A sum of squares for free fermions on an infinite decorated chain of three sites per cell

The c are fermion operators, and n = c†c. The number of particles is free. H is the sum of h over all shifts of the site numbers by multiples of 3. Enclose the ground-state energy per cell, e₀, for
  (a) h = −2n₁ − 2n₃ − (c†₁c₂ + c†₁c₄ + c†₂c₃ + h.c.)
  (b) h = 2n₁ + 2n₃ − (3c†₁c₂ + c†₁c₄ + 3c†₂c₃ + h.c.)

Bounds are rounded outwards (lower ones down, upper ones up). Percentages come from the rounded numbers as printed.

(a) The aim is to write the energy as a constant plus squares A†A, whose means cannot be negative. H is unchanged by complex conjugation and shifts. Average the ground state over the group that these generate, and write ≃ between operators that then have equal means. Then h ≃ −2n₁ − 2n₃ − 2c†₁c₂ − 2c†₁c₄ − 2c†₂c₃. Take
  A₁ = 3c₁ − c₂ − 6c₄ + 10c₅ − 3c₆
    A₁†A₁ = 9n₁ + n₂ + 36n₄ + 100n₅ + 9n₆ − (3c†₁c₂ + 18c†₁c₄ − 30c†₁c₅ + 9c†₁c₆ − 6c†₂c₄ + 10c†₂c₅ − 3c†₂c₆ + 60c†₄c₅ − 18c†₄c₆ + 30c†₅c₆ + h.c.) ≃ 45n₁ + 101n₂ + 9n₃ − 126c†₁c₂ + 36c†₁c₃ − 36c†₁c₄ + 60c†₁c₅ − 18c†₁c₆ − 60c†₂c₃ + 12c†₂c₄ − 20c†₂c₅ + 6c†₂c₆
  A₂ = 2c†₁ + 3c†₄ + c†₅
    A₂†A₂ = 14 − 4n₁ − 9n₄ − n₅ − (6c†₁c₄ + 2c†₁c₅ + 3c†₄c₅ + h.c.) ≃ 14 − 13n₁ − n₂ − 6c†₁c₂ − 12c†₁c₄ − 4c†₁c₅
  A₃ = 3c†₁ + 2c†₂ + c†₄ + 3c†₅ + 10c†₆
    A₃†A₃ = 123 − 9n₁ − 4n₂ − n₄ − 9n₅ − 100n₆ − (6c†₁c₂ + 3c†₁c₄ + 9c†₁c₅ + 30c†₁c₆ + 2c†₂c₄ + 6c†₂c₅ + 20c†₂c₆ + 3c†₄c₅ + 10c†₄c₆ + 30c†₅c₆ + h.c.) ≃ 123 − 10n₁ − 13n₂ − 100n₃ − 18c†₁c₂ − 20c†₁c₃ − 6c†₁c₄ − 18c†₁c₅ − 60c†₁c₆ − 60c†₂c₃ − 4c†₂c₄ − 12c†₂c₅ − 40c†₂c₆
  A₄ = 4c†₁ + 2c†₂ − 5c†₅ − 9c†₆
    A₄†A₄ = 126 − 16n₁ − 4n₂ − 25n₅ − 81n₆ − (8c†₁c₂ − 20c†₁c₅ − 36c†₁c₆ − 10c†₂c₅ − 18c†₂c₆ + 45c†₅c₆ + h.c.) ≃ 126 − 16n₁ − 29n₂ − 81n₃ − 16c†₁c₂ + 40c†₁c₅ + 72c†₁c₆ − 90c†₂c₃ + 20c†₂c₅ + 36c†₂c₆
Let W = A₁†A₁ + 26A₂†A₂ + 2A₃†A₃ + 2A₄†A₄, and compare it with the energy term by term:
operator | coefficient in W | in 180h
c†₁c₂ | −126 + 26·(−6) + 2·(−18) + 2·(−16) = −350 | −360
c†₁c₄ | −36 + 26·(−12) + 2·(−6) = −360 | −360
c†₂c₃ | −60 + 2·(−60) + 2·(−90) = −360 | −360
n₁ | 45 + 26·(−13) + 2·(−10) + 2·(−16) = −345 | −360
n₃ | 9 + 2·(−100) + 2·(−81) = −353 | −360
c†₁c₅ | 60 + 26·(−4) + 2·(−18) + 2·40 = 0 | 0
c†₁c₆ | −18 + 2·(−60) + 2·72 = 6 | 0
n₂ | 101 + 26·(−1) + 2·(−13) + 2·(−29) = −9 | 0
c†₂c₄ | 12 + 2·(−4) = 4 | 0
c†₂c₅ | −20 + 2·(−12) + 2·20 = −4 | 0
c†₂c₆ | 6 + 2·(−40) + 2·36 = −2 | 0
c†₁c₃ | 36 + 2·(−20) = −4 | 0
1 | 26·14 + 2·123 + 2·126 = 862 | 0
So 180h ≃ W − 862 − 15n₁ + 9n₂ − 7n₃ − 10c†₁c₂ + 4c†₁c₃ − 6c†₁c₆ − 4c†₂c₄ + 4c†₂c₅ + 2c†₂c₆. As ⟨W⟩ ≥ 0 and products of n's have means in [0, 1] and the other terms in [−½, ½], e₀ ≥ (−862 − 15 − 7 − 5 − 2 − 3 − 2 − 2 − 1)/180 = −899/180 ≥ −4.9945.

For an upper bound, take the state (unnormalized; a ket lists its sites' occupations, and its own creation operators stand in the order of those sites), repeated every three sites:
  |110⟩ + 3|101⟩ + |011⟩ on sites 1, 2 and 3, with ⟨c†₁c₂⟩ = ⟨c†₂c₃⟩ = 3/11, ⟨n₁⟩ = ⟨n₃⟩ = 10/11
The blocks are created one after another. Between two of them, hopping has mean 0, and densities are independent. This gives −4·(3/11) = −12/11 from the hopping and −4·(10/11) = −40/11 from the site terms. So ⟨h⟩ = −52/11 ≤ −4.7272.

Hence −4.9945 ≤ e₀ ≤ −4.7272, a gap of 25% of the energy that the trial state gains by hopping (1.091). A ring of 12 sites gives −4.809 (uncertified).

(b) Average as before. Then h ≃ 2n₁ + 2n₃ − 6c†₁c₂ − 2c†₁c₄ − 6c†₂c₃. Take
  A₁ = 7c₁ − 3c₂ − 2c₃ − 3c₄
    A₁†A₁ = 49n₁ + 9n₂ + 4n₃ + 9n₄ − (21c†₁c₂ + 14c†₁c₃ + 21c†₁c₄ − 6c†₂c₃ − 9c†₂c₄ − 6c†₃c₄ + h.c.) ≃ 58n₁ + 9n₂ + 4n₃ − 42c†₁c₂ − 28c†₁c₃ − 42c†₁c₄ + 12c†₂c₃ + 18c†₂c₄ + 12c†₃c₄
  A₂ = 2c₁ − 3c₂ + 4c₃
    A₂†A₂ = 4n₁ + 9n₂ + 16n₃ − (6c†₁c₂ − 8c†₁c₃ + 12c†₂c₃ + h.c.) ≃ 4n₁ + 9n₂ + 16n₃ − 12c†₁c₂ + 16c†₁c₃ − 24c†₂c₃
  A₃ = 4c†₁ + 6c†₂ + 4c†₃ + c†₄
    A₃†A₃ = 69 − 16n₁ − 36n₂ − 16n₃ − n₄ − (24c†₁c₂ + 16c†₁c₃ + 4c†₁c₄ + 24c†₂c₃ + 6c†₂c₄ + 4c†₃c₄ + h.c.) ≃ 69 − 17n₁ − 36n₂ − 16n₃ − 48c†₁c₂ − 32c†₁c₃ − 8c†₁c₄ − 48c†₂c₃ − 12c†₂c₄ − 8c†₃c₄
Let W = 3A₁†A₁ + 13A₂†A₂ + 4A₃†A₃:
operator | in W | in 80h
c†₁c₂ | 3·(−42) + 13·(−12) + 4·(−48) = −474 | −480
c†₁c₄ | 3·(−42) + 4·(−8) = −158 | −160
c†₂c₃ | 3·12 + 13·(−24) + 4·(−48) = −468 | −480
n₁ | 3·58 + 13·4 + 4·(−17) = 158 | 160
n₃ | 3·4 + 13·16 + 4·(−16) = 156 | 160
c†₁c₃ | 3·(−28) + 13·16 + 4·(−32) = −4 | 0
n₂ | 3·9 + 13·9 + 4·(−36) = 0 | 0
c†₂c₄ | 3·18 + 4·(−12) = 6 | 0
c†₃c₄ | 3·12 + 4·(−8) = 4 | 0
1 | 4·69 = 276 | 0
So 80h ≃ W − 276 + 2n₁ + 4n₃ − 6c†₁c₂ + 4c†₁c₃ − 2c†₁c₄ − 12c†₂c₃ − 6c†₂c₄ − 4c†₃c₄. Thus e₀ ≥ (−276 − 3 − 2 − 1 − 6 − 3 − 2)/80 = −3.6625.

For an upper bound, take the state, repeated every three sites:
  4|100⟩ + 7|010⟩ + 4|001⟩ on sites 1, 2 and 3, with ⟨c†₁c₂⟩ = ⟨c†₂c₃⟩ = 28/81, ⟨n₁⟩ = ⟨n₃⟩ = 16/81
This gives −12·(28/81) = −112/27 from the hopping and 4·(16/81) = 64/81 from the site terms. So ⟨h⟩ = −272/81 ≤ −3.3580.

Hence −3.6625 ≤ e₀ ≤ −3.3580, a gap of 7.3% of the energy that the trial state gains by hopping (4.148). A ring of 12 sites gives −3.409.